Shooting with a truncated series for a quartic-plus-sextic potential in three dimensions

(a) A particle in three dimensions has H = −∇² + V with V = r⁶/4 + 2r⁴ (ħ²/2m = 1). E₀ is its lowest energy with angular momentum ℓ = 3. Enclose E₀ with a few terms of a Taylor series.
(b) As in (a), with V = 2r⁶ + 2r⁴.

(a) Writing ψ = r³Yf(r), with Y a spherical harmonic, makes f a radial function in 9 dimensions, with ∇²f = f″ + 8f′/r and weight r⁸.

Solve (H − E)Pφ = 0 by a series P = Σcₙrⁿ with c₀ = 1, and cut it off, leaving (H − E)Pφ = Rφ. If P > 0 and R ≥ 0, Barta's inequality gives E₀ ≥ E. If R ≤ 0 up to a first zero of P, then Pφ cut off there is a trial state, and E₀ ≤ E.

With E = 39/2 and φ = e^(−2r²), n(n + 7)cₙ = (8n + 1/2)cₙ₋₂ − 16cₙ₋₄ + 2cₙ₋₆ + (1/4)cₙ₋₈. So c₂ = (33/2)/18 = 11/12 and c₄ = (715/24 − 16)/44 = 331/1056. Stopping there,
  P = 331r⁴/1056 + 11r²/12 + 1 > 0
  R = 331r¹⁰/4224 + 113r⁸/132 − 129r⁶/44 + 1785r⁴/704 = (5547/6545)r⁴(r² − 595/344)² + 331r¹⁰/4224 + 61r⁸/7140 ≥ 0
so E₀ ≥ 39/2 = 19.5.

With E = 22 and φ = e^(−2r²), n(n + 7)cₙ = (8n − 2)cₙ₋₂ − 16cₙ₋₄ + 2cₙ₋₆ + (1/4)cₙ₋₈. So c₂ = 14/18 = 7/9, c₄ = (70/3 − 16)/44 = 1/6, c₆ = (23/3 − 112/9 + 2)/78 = −25/702 and c₈ = (−775/351 − 8/3 + 14/9 + 1/4)/120 = −4309/168480. Stopping there,
  P(2) = 1 + 28/9 + 8/3 − 800/351 − 34472/5265 < 0
  −R = 4309r¹⁴/673920 + 5059r¹²/84240 − 15991r¹⁰/42120 + 8399r⁸/9360 = r⁸(r² − 2)²(4309r²/673920 + 1603/18720) + r⁸(577/1040 − 2113r²/33696) ≥ 0 up to r = 2
so E₀ ≤ 22.

So 19.50 ≤ E₀ ≤ 22.00, a gap of 12% of the height above the bottom of the well. Numerically (uncertified) E₀ ≈ 20.262. On the same scale the lower bound misses it by 3.8%, and the upper by 8.6%.

(b) With E = 24 and φ = e^(−5r²/2), n(n + 7)cₙ = (10n + 1)cₙ₋₂ − 25cₙ₋₄ + 2cₙ₋₆ + 2cₙ₋₈. So c₂ = 21/18 = 7/6 and c₄ = (287/6 − 25)/44 = 137/264. Stopping there,
  P = 137r⁴/264 + 7r²/6 + 1 > 0
  R = 137r¹⁰/132 + 445r⁸/132 − 2281r⁶/264 + 395r⁴/88 = r⁴(r² − 1)²(137r²/132 + 455/132) + 2r⁴(r² − 245/352)² + 13525r⁴/185856 ≥ 0
so E₀ ≥ 24.

With E = 27 and φ = e^(−2r²), n(n + 7)cₙ = (8n − 7)cₙ₋₂ − 16cₙ₋₄ + 2cₙ₋₆ + 2cₙ₋₈. So c₂ = 9/18 = 1/2, c₄ = (25/2 − 16)/44 = −7/88 and c₆ = (−287/88 − 8 + 2)/78 = −815/6864. Stopping there,
  P(2) = 1 + 2 − 14/11 − 3260/429 < 0
  −R = 815r¹²/3432 + 1361r¹⁰/3432 − 4703r⁸/1716 + 519r⁶/208 = r⁶(r² − 3/2)²(815r²/3432 + 173/156) + 713r⁸/13728 ≥ 0 up to r = 2
so E₀ ≤ 27.

So 24.0 ≤ E₀ ≤ 27.0, a gap of 12% of the height above the bottom of the well. Numerically (uncertified) E₀ ≈ 25.65. On the same scale the lower bound misses it by 6.4%, and the upper by 5.3%.